The magnetization curve of a spin-(3/2, ½, ½) Heisenberg strip with three sites, one square and one pendant spin per cell

Each cell n ∈ ℤ has spins aₙ, bₙ and cₙ of lengths 3/2, ½ and ½ (ħ = 1), and

H = H₀ − h Sᶻ_total, with H₀ = Σₙ [aₙ·bₙ + aₙ·cₙ + cₙ·aₙ₊₂ + aₙ·aₙ₊₁].

Bound M, the ground state's Sᶻ per cell, for h ≥ 0.

Bounds on energies, M and h are rounded outwards (lower ones down, upper ones up). Widths come from the printed bounds.

Let e(h) be the ground-state energy per cell. At h = 5.25, the translates of

K = a₂·b₂ + a₂·c₂ + c₁·a₃ + a₂·a₃ − 3 aᶻ₂ − 2.25 aᶻ₃ − 5.25 bᶻ₂ − 2.75 cᶻ₁ − 2.5 cᶻ₂

add up to H. The lowest sectors of K begin at −10.065 for total Sᶻ = 3/2 (20 states), −10.5865 for 5/2 (12), −10.110 for 7/2 (5) and −8.625 for 9/2 (1). So e(5.25) ≥ −10.587.

Below, L ≤ e comes in the same way from clusters of up to nine spins, with optimized weights. These are separate certificates, which are not printed, and L(5.25) = −10.224 improves on the bound from K. A matrix-product state with ⟨H₀⟩ ≤ ε and magnetization m (both rounded safely) gives e ≤ U = ε − hm, rounded up. Reversing all spins shows that M ≥ 0 for h > 0. A ground state at h is a trial state at h′, so (h′ − h)M ≤ U(h) − L(h′), and the best h′ on each side gives the last column. A cluster certificate proves M = 2.5 for h > 8.191.

h | ε | m | U | L | proved M
0 | −5.3221 | 0 | −5.3221 | −5.569 | within ±0.47
0.75 | −5.2076 | 0.2919 | −5.4265 | −5.685 | 0 to 0.77
1.5 | −4.8836 | 0.5827 | −5.7576 | −6.027 | 0.12 to 1.00
2.25 | −4.4308 | 0.8255 | −6.2881 | −6.572 | 0.40 to 1.22
3 | −3.8655 | 1.0413 | −6.9894 | −7.254 | 0.64 to 1.41
3.75 | −3.1788 | 1.2449 | −7.8471 | −8.116 | 0.85 to 1.59
4.5 | −2.3623 | 1.4429 | −8.8553 | −9.1 | 1.06 to 1.78
5.25 | −1.4081 | 1.6386 | −10.0107 | −10.224 | 1.26 to 1.92
6 | −0.3081 | 1.8342 | −11.3133 | −11.513 | 1.47 to 2.10
6.75 | 0.9496 | 2.0314 | −12.7623 | −12.888 | 1.69 to 2.25
7.5 | 2.3885 | 2.2333 | −14.3612 | −14.481 | 1.96 to 2.36
8.25 | 4.5 | 2.5 | −16.125 | −16.125 | 2.5

The trial magnetization rises at every step of this grid until it saturates.

At h = 3.75, the rows 2.25 and 5.25 give (−6.572 + 7.8471)/1.5 ≤ M ≤ (−7.8471 + 10.224)/1.5. That interval depends on the cluster (a run of sites in the order a₁, b₁, c₁, a₂, …) as follows. The row c₁…a₃ beats the −10.587 of K on the same cluster, because K has simple weights in place of the optimal ones.

best of up to three clusters of each length, by the sum of both L | L(2.25) | L(5.25) | M(3.75) | width, as a part of saturation | time
c₁…a₃ | −7.136 | −10.582 | 0.47 to 1.83 | 54% | 0.08 s
c₁…b₃ | −7.117 | −10.571 | 0.48 to 1.82 | 54% | 0.1 s
a₁…a₃ | −6.689 | −10.244 | 0.77 to 1.60 | 33% | 0.8 s
c₁…a₄ | −6.578 | −10.225 | 0.84 to 1.59 | 30% | 1 s
first table (up to 9 spins) | −6.572 | −10.224 | 0.85 to 1.59 | 30% | 2 s

The rounded table can't prove an exactly flat plateau, but it limits how wide one can be. A state of magnetization M has ⟨H₀⟩ ≥ L + hM for every row of the first table. To be a ground state it must lie at or below every trial energy, which is possible only between the fields listed here for chosen values of M.

M | ⟨H₀⟩ ≥ | lowest h | highest h
1/2 | −5.277 | (−5.277 + 5.3221)/0.5 ≥ 0.09 | (−4.4308 + 5.277)/(0.8255 − 0.5) ≤ 2.60
3/2 | −2.349 | (−2.349 + 3.8655)/(1.5 − 1.0413) ≥ 3.30 | (−0.3081 + 2.349)/(1.8342 − 1.5) ≤ 6.11